Lower bounds from spin-reflection positivity for a 10-site piece of the square lattice in the Hubbard model

The sites, with one orbital each, lie on a square grid:

 1   2   3   4   5
 6   7       8   9  10

The 11 nearest-neighbour bonds are 1–2–3–4–5, 6–7, 8–9–10, 1–6, 2–7, 4–8 and 5–9. The Hamiltonian is H = −t Σ hᵢⱼ + U Σ nᵢ↑nᵢ↓, where hᵢⱼ = Σσ (c†ᵢσ cⱼσ + h.c.) hops along a bond. Here t = 1 and U = 3, so energies are in units of t.

E(M) is the lowest energy of this finite lattice model with 10 electrons and Sᶻ = M, that is, with total spin at least M. We certify these energies and the spin gap.

Bounds are rounded outwards (lower ones down, upper ones up), unless marked ≈. Differences and percentages come from the printed numbers, and errors marked < are rounded up.

Sites 1, 3, 5, 7, 8 and 10 form one sublattice, against four in the other, and we start from half the difference, M = 1. Exchange particles and holes for the down spins, with a sign on one sublattice. A state becomes a 210×210 matrix W, indexed by the occupations a of six up electrons and b of six down holes. H acts as L(W) = TW + WT + D∘W, where T is the spinless hopping, ∘ multiplies entries, and D(a, b) = 18 − 3a·b. The cross term is minus a Gram matrix.

Replacing a Hermitian W by |W| can't raise that term and changes no other, so some lowest state has W₀ ⪰ 0 (Lieb). If W ≻ 0 and L(W) ⪰ eW, then E(1) tr(W₀W) = tr(W₀L(W)) ≥ e tr(W₀W). This matrix form of Barta's bound needs only 210×210 factorizations for 44,100 amplitudes. The one-electron levels are ±2.331, ±2.063, ±1.078, ±0.386 and 0 (twice). W = 1 has L(W) = 2T, so the lowest six give e ≈ 2×(−5.858) = −11.716. The best determinant found gives −5.95986 and a converged Lanczos vector −6.62376. Errors below are measured from the latter, as shares of the correlation energy between the two, 0.66390.

The matrix exp(−βT) is a projected spin-density-wave state, and multiplying its entries by exp(−gD), a Gutzwiller factor, keeps it positive. With tr W² = 1 and δ = 10⁻⁷ added to the diagonal, the largest e and the Rayleigh quotient bracket E(1) (a dash is below −100):

β | g = 0 | g = 0.05 | g = 0.1 | g = 0.2 | g = 0.3
0.3 | [−8.3, −4.8] | [−8.6, −4.4] | [−8.9, −4.0] | [−9.5, −3.2] | [−10.0, −2.5]
0.5 | [−11.4, −5.84] | [−7.59, −5.69] | [−7.9, −5.4] | [−8.6, −4.6] | [−9.2, −3.7]
0.7 | [−40, −6.01] | [−12.4, −6.11] | [−7.34, −6.03] | [−8.0, −5.4] | [−8.6, −4.6]
1.5 | [–, −5.5] | [−40, −6.00] | [−14.8, −6.32] | [−7.7, −6.37] | [−8.0, −5.82]
3 | [–, −5.1] | [−54, −5.73] | [−25, −6.15] | [−13.6, −6.42] | [−11.3, −6.04]
10 | [–, −4.9] | [−82, −5.5] | [−50, −6.01] | [−72, −6.32] | [−93, −6.02]

The best lower bound here, at β = 0.7 and g = 0.1, errs by 108%, and the best upper bound, at β = 3 and g = 0.2, by 31%. The latter state's own lower bound is worse than that of W = 1. Lanczos vectors grown from W = 1 needn't be positive, so δ is tuned for their lower bounds.

steps | least eigenvalue of W | δ | E(1) ≥ | error | E(1) ≤ | error
4 | −0.02 | 0.1 | −8.29 | 251% | −5.799 | 124%
8 | −0.01 | 0.1 | −7.71 | 164% | −6.464 | 24%
12 | −0.009 | 0.1 | −8.97 | 353% | −6.584 | 6.0%
16 | −0.002 | 0.01 | −8.33 | 257% | −6.6195 | 0.64%
24 | −9×10⁻⁵ | 3×10⁻⁴ | −6.75 | 19% | −6.62372 | 0.0060%
32 | −2×10⁻⁶ | 10⁻⁴ | −6.685 | 9.2% | −6.62376 | <0.002%

After 90 Lanczos steps, W's eigenvalues begin 0.826, 0.275, 0.222, 0.210 and 0.172. With δ = 10⁻⁷ it proves −6.62379 ≤ E(1) ≤ −6.62376, in 0.2 s. Other sectors go the same way.

M | size of W | free electrons | E(M) ≥ | E(M) ≤ | E(M) − E(M − 1)
0 | 252 | −11.716 | −6.6238 | −6.6237 | –
1 | 210 | −11.716 | −6.6238 | −6.6237 | [−0.0001, 0.0001]
2 | 120 | −10.944 | −6.1513 | −6.1512 | [0.4724, 0.4726]
3 | 45 | −8.788 | −4.9440 | −4.9439 | [1.2072, 1.2074]
4 | 10 | −4.662 | −2.5694 | −2.5693 | [2.3745, 2.3747]
5 | 1 | 0.000 | 0.0000 | 0.0000 | [2.5693, 2.5694]

So E(1) belongs to a triplet, no state lies more than 0.0001 below it, and the lowest state of higher spin is 0.4724 to 0.4726 above it, against 0.772 for free electrons.